20 bosons in a double well with attraction: bounds from sums of squares

20 bosons share two modes, with hopping 12.5 and on-site interaction U = −1. S_z is half the population difference, and a constant is dropped. On the 21 states of S = 10, with [S_x, S_y] = iS_z,
H = −S_z² − 25 S_x.
Bound the lowest eigenvalue E.

Bounds are rounded outwards (lower ones down, upper ones up). Gaps and percentages come from the printed numbers, unless stated otherwise.

A coherent state along the unit vector n has ⟨S_x²⟩ = 95 n_x² + 5, so ⟨H⟩ = −95 n_z² − 250 n_x − 5. At n = (1, 0, 0), E ≤ −255.00. At the unrounded minimum the curvatures of ⟨H⟩/S are 6.000 and 25.00, so harmonic fluctuations would lower its −255.000 by (√25.00 − √6.000)²/4, to −256.626 (uncertified). With m the projection on the unrounded best n, the states m = 9 and 8 lie 15.5 and 32.0 above m = 10, and |⟨10|H|8⟩| ≈ 6.89. Mixing m ≥ 8 gives E ≤ −256.421, m ≥ 6 gives E ≤ −256.569 and m ≥ 2 gives E ≤ −256.579.

Berezin–Lieb. H is an integral over coherent-state projectors, which resolve the identity, of a function found by S_x → 11 n_x and S_x² → 11·11.5 n_x² − 5.5. So E is at least that function's minimum on the sphere. The function is −126.5 n_z² − 275 n_x + 5.5. Adding 137.885 (n² − 1) and completing squares, E ≥ 5.5 − 137.885 − 137.5²/137.885 ≥ −269.51.

Real squares. Adding 1.2 times the Casimir S_x² + S_y² + S_z² = 110 gives H + 132 = 1.2 S_x² + 1.2 S_y² + 0.2 S_z² − 25 S_x. Completing each square, E ≥ −132 − 12.5²/1.2 ≥ −262.21. Equality would need the sharp values S_x ≈ 10.4, S_y = 0 and S_z = 0, against ΔS_y ΔS_z ≥ |⟨S_x⟩|/2 ≈ 5.2.

Complex squares are positive too, and bring in the commutators:
A = 1.244 S_x − 12.225, A†A = 1.547536 S_x² − 30.4158 S_x + 149.450625,
B = 0.244 S_z − 0.55 iS_y, B†B = 0.3025 S_y² + 0.059536 S_z² − 0.1342 S_x.
With 1.244 times the Casimir,
H + 136.84 = 1.244 S_x² + 1.244 S_y² + 0.244 S_z² − 25 S_x = A†A/1.244 + B†B/0.244 + r S_y² − 12.225²/1.244,
where r = 1.244 − 0.55²/0.244 ≈ 0.0042 > 0. So E ≥ −136.84 − 12.225²/1.244 ≥ −256.98.

Diagonalization gives E ≤ −256.57987, which is about 1.58 below the best coherent state's −255.000. Gaps are shares of that 1.58. The ground state's unrounded moments give ⟨A†A/1.244⟩ ≈ 0.30, ⟨B†B/0.244⟩ ≈ 0.091 and ⟨r S_y²⟩ ≈ 0.011. The harmonic estimate is too low by 2.9%. The best sums of squares of polynomials of degree d in the spin give these bounds, beside the (uncertified) moments of their dual solutions. Each row has its own certificate, which isn't printed, so d = 1 can beat the rounded squares above.
d | operators | E ≥ | gap | ⟨S_x²⟩ | ⟨S_y²⟩ | ⟨S_z²⟩ | ⟨S_x⟩ | time
1 | 4 | −256.96785 | 25% | 96.71 | 2.17 | 11.12 | 9.83 | 20 ms
2 | 9 | −256.57992 | 0.0032% | 98.03 | 2.62 | 9.35 | 9.89 | 50 ms
exact | – | −256.57988 | – | 98.03 | 2.62 | 9.35 | 9.89 | –

For other spins, with the linear terms multiplied by S/10, the energy, that scale and each method's gap are below. The row S = 10 uses the figures above, and the others unrounded ones.
S | E ≤ | scale | Berezin–Lieb | real squares | d = 1 | d = 2
5/2 | −17.13 | 0.261 | 1400% | 517% | 104% | ≤0.01%
5 | −65.67 | 0.679 | 939% | 410% | 49% | ≤0.01%
10 | −256.57 | 1.58 | 818% | 356% | 25% | 0.0032%
20 | −1013.44 | 3.45 | 756% | 326% | 13% | ≤0.01%
40 | −4027.23 | 7.24 | 723% | 311% | 6.4% | ≤0.01%